Exactly solvable pieces for the spin-1/2 Heisenberg model on a five-coordinated tetragonal net, J = (1, 1, 1)

Spins 1/2 sit on an infinite five-coordinated tetragonal net. Its 3D cell has eight sites (A1 to A8), and A3(0,0,1) is A3 shifted by (0,0,1) cells. Each cell's 20 bonds form three symmetry classes:
class 1, J₁ = 1: A1–A7, A2–A3, A4–A5, A6–A8 (making dimers)
class 2, J₂ = 1: A1–A2, A1–A3(0,0,1), A2–A7(0,0,−1), A3–A7, A4–A6(0,0,1), A4–A8, A5–A6, A5–A8(0,0,1) (making chains)
class 3, J₃ = 1: A1–A6(0,1,0), A1–A6(0,1,1), A2–A5(−1,1,0), A2–A5(−1,1,−1), A3–A4, A3–A4(0,0,−1), A7–A8(−1,0,0), A7–A8(−1,0,1) (making chains)
H = Σ J Sᵢ·Sⱼ counts each bond once, with ħ = 1. Bound the ground-state energy per site, e.

Decimal bounds are rounded outwards (lower ones down, upper ones up). Gaps and percentages come from the printed numbers.

Let cₖ be the mean of ⟨S·S⟩ over class k. The classes have 1/2, 1 and 1 bonds per site, so e = (1/2)c₁ + c₂ + c₃. An operator inequality on a small piece, averaged over its symmetry copies, constrains c₁, c₂ and c₃ in any state. Minimizing e under such constraints gives a lower bound. A piece's sites are numbered as listed, and a sum of spins shares its letter with its quantum number.

Single bonds allow −3/4 ≤ c₁, c₂, c₃ ≤ 1/4, so e ≥ −15/8, with the optimum c = (−3/4, −3/4, −3/4).

Stars.
(a) On the five-arm star {A1, A2, A7, A3(0,0,1), A6(0,1,0), A6(0,1,1)}, K = S₂+…+S₆ and T = S₁+K give S₁·K = (1/2)T(T+1) − (1/2)K(K+1) − 3/8, with minimum −7/4 at (K, T) = (5/2, 2) (next −5/4 at (3/2, 1), then −3/4 at (1/2, 0)). Its bonds 1–3 (class 1), 1–2, 1–4 (class 2) and 1–5, 1–6 (class 3) give c₁ + 2c₂ + 2c₃ ≥ −7/4, which the last optimum's −15/4 violates.
By (a), e = (1/2)(c₁ + 2c₂ + 2c₃) ≥ −7/8, now at c = (−3/4, −1/4, −1/4).

Complete multipartite pieces.
(b) On the square {A1, A3, A2, A7} (opposite corners first), K = S₁+S₂, L = S₃+S₄ and T = K+L give K·L = (1/2)T(T+1) − (1/2)L(L+1) − (1/2)K(K+1), with minimum −2 at (K, L, T) = (1, 1, 0) (next −1 at (1, 1, 1)). Its bonds 1–4, 2–3 (class 1) and 1–3, 2–4 (class 2) give 2c₁ + 2c₂ ≥ −2, which the last optimum's −2 just meets.
They gain nothing, as c = (−3/4, −1/4, −1/4) still satisfies the one inequality kept for these pieces.

Trial states give upper bounds.
Point the spins in a plane, with A1 at 0°, A2 at 135°, A3 at 315°, A4 at 90°, A5 at 270°, A6 at 45°, A7 at 180°, A8 at 225°, and turn them by 180°, 180° and 270° per cell along the three axes. Then c₁ = (1/4)cos 180°, c₂ = (1/4)cos 135° and c₃ = (1/4)cos 135°, so e ≤ −0.4785.
Put A3, A5, A6 and A7 down and A1, A2, A4 and A8 up in every cell. Then 4 of 4, 4 of 8 and 8 of 8 bonds are antiparallel, so c = (−1/4, 0, −1/4) and e ≤ −3/8 = −0.375.
On each antiparallel bond, with i up and j down, now apply exp(−2iθ SˣᵢSʸⱼ), and write s = sin θ, u = cos θ. These gates commute, and a partner of spin S shortens a site's mean spin by u^(2S). Summing 2S over a site's partners gives m = 4. With g = uᵐ⁻¹, a gated bond's ⟨S·S⟩ is multiplied by gᵢgⱼ + s(gᵢ + gⱼ), and any other's by u^(2S) for each partner that its ends don't share:
  c₁ = −(1/4)u⁶ − (1/2)su³
  c₂ = −(1/8)u⁶ + (1/8)u⁸ − (1/4)su³
  c₃ = −(1/4)u⁶ − (1/2)su³
At s = 0.32, c ≈ (−0.31686, −0.07729, −0.31686) and e ≤ −0.5525.
Or isolate the squares {A1, A3, A2, A7} and {A4, A6, A5, A8}, repeated in every cell. Rotation-averaged ground states make all other bonds vanish. On {A1, A3, A2, A7}, the levels are those of (b). So e ≤ (−2 × 2)/8 = −1/2 = −0.5.

Each row keeps the pieces above it, except in the last column. Gaps run from the exact fractions above to the −0.5525 of the gated state, relative to its magnitude.
pieces added | inequalities kept for these pieces (the strongest for each left side) | e ≥ | gap | e ≥ from these and single bonds
single bonds | 6 | −1.8750 | 239% | −1.8750
stars | 13 | −0.8750 | 58% | −0.8750
complete multipartite pieces | 1 | −0.8750 | 58% | −1.6250
The last column also rests on:
  for complete multipartite pieces, e = (1/2)c₂ + c₃ + (1/4)(2c₁ + 2c₂) ≥ −3/8 − 3/4 − 1/2 = −13/8
Of the inequalities kept in all rows together, twelve aren't printed above, as no bound in the table needs them.

So −0.8750 ≤ e ≤ −0.5525.

Varying J₃ alone also uses:
  c₁ + 2c₂ ≥ −5/4, from equal weights on the three-arm star {A1, A2, A7, A3(0,0,1)}
  c₁ + 2c₃ ≥ −5/4, from equal weights on the three-arm star {A1, A7, A6(0,1,0), A6(0,1,1)}
  2c₂ + 2c₃ ≥ −3/2, from equal weights on the four-arm star {A1, A2, A3(0,0,1), A6(0,1,0), A6(0,1,1)}
The bound is then a broken line:
J₃ | optimal c | e ≥
0 to 1 | (−3/4, −1/4, −1/4) | −5/8 − (1/4)J₃
1 to 2 | (−1/4, −1/4, −1/2) | −3/8 − (1/2)J₃